Two unequal rooms joined by one door

The hard box 0 < x < 9, 0 < y < 7 has a thin hard wall at x = 6, open for 1 < y < 3. Bound the lowest levels of the continuum −∇².

Bounds, including those on the lowest level's shift, are rounded outwards (lower ones down, upper ones up). Gaps, percentages and the shift come from the printed numbers.

Without the wall, the first levels are 130π²/3969 = 0.3233 and 277π²/3969 = 0.6888. With the door shut, the first is 85π²/1764 = 0.47558. At energy E, the mode sin qy with q = mπ/7 has κ = √(q² − E), and with unit value at the wall and zero at both ends, its slope drops there by D = κ(coth 6κ + coth 3κ).

Weinstein's method lowers the levels by relaxing ψ = 0 on the wall to the single condition ∫gψ dy = 0. Take g = 1 on (0, 0.75), 6 on (0.75, 1), 12 on (3, 3.25) and 2 on (3.25, 7), so that G = ∫g sin qy dy = [1 + 5 cos(3q/4) − 6 cos(q) + 12 cos(3q) − 10 cos(13q/4) − 2 cos(7q)]/q. At E = 0.455:

m | κ | D | G | G²/D ≤
1 | 0.503567i | −4.139 | 8.610 | −17.91
2 | 0.5922 | 1.220 | −2.110 | 3.65
3 | 1.1652 | 2.333 | 0.108 | 0.01
4 | 1.6636 | 3.327 | −0.045 | 0.01
5 | 2.140 | 4.280 | 5.202 | 6.33
6 | 2.607 | 5.214 | 2.742 | 1.45
7 | 3.0683 | 6.137 | 0.170 | 0.01
8 | 3.5265 | 7.053 | −2.508 | 0.90
9 | 3.9825 | 7.965 | 1.019 | 0.14
10 | 4.437 | 8.874 | 1.622 | 0.30

The later terms add at most 4.66, for a total of at most −0.45. A negative total means that the constraint removes the one level below E, so λ₁ ≥ 0.455. From above, let ψ solve −∇²ψ = Eψ in each room. Across the door it is piecewise linear, with 0 at the ends and 5 at 1.5, 6 at 2 and 6 at 2.5. Its transform is F = [−10 sin(q) + 8 sin(3q/2) + 2 sin(2q) + 12 sin(5q/2) − 12 sin(3q)]/q². At E = 0.463:

m | κ | D | F | F²D ≤
1 | 0.511448i | −6.984 | 6.5794 | −302.3
2 | 0.5854 | 1.208 | 7.579 | 69.4
3 | 1.162 | 2.326 | 2.779 | 18.0
4 | 1.6612 | 3.323 | −2.936 | 28.7
5 | 2.1383 | 4.277 | −4.813 | 99.1
6 | 2.6054 | 5.211 | −2.572 | 34.5
7 | 3.067 | 6.134 | 0.405 | 1.1
8 | 3.5253 | 7.051 | 1.284 | 11.7
9 | 3.9815 | 7.963 | 0.350 | 1.0
10 | 4.436 | 8.872 | −0.347 | 1.1

The later terms add at most 36.0, for a total of at most −1.7. This has the sign of ∫|∇ψ|² − Eψ², so λ₁ ≤ 0.463. With several functions of each kind the sums become matrices, whose negative eigenvalues count the levels. The first row below starts afresh, with a constant g on each piece of wall and a single hat function in each door, and later rows subdivide these, most finely near the wall's tips. Levels that the first row already fixes to within 0.05% are left out.

functions g, ψ | λ₁ | λ₂ | λ₃ | λ₅ | λ₁'s gap/shift | time
2, 1 | 0.442 to 0.466 | 0.86 to 1.05 | 1.107 to 1.172 | 1.60 to 1.75 | 164% | 0.2 s
7, 5 | 0.4595 to 0.4619 | 1.007 to 1.024 | 1.134 to 1.148 | 1.684 to 1.715 | 16% | 0.2 s
14, 9 | 0.46063 to 0.46119 | 1.014 to 1.019 | 1.140 to 1.144 | 1.704 to 1.710 | 3.8% | 0.3 s
28, 19 | 0.460894 to 0.460946 | 1.016 to 1.017 | 1.141 to 1.142 | 1.707 to 1.709 | 0.36% | 0.4 s

The shift of λ₁ from the shut room is 0.01463 to 0.01469, and the table divides by the first. That is 9.6% of what removing the wall would give, with 29% of it open.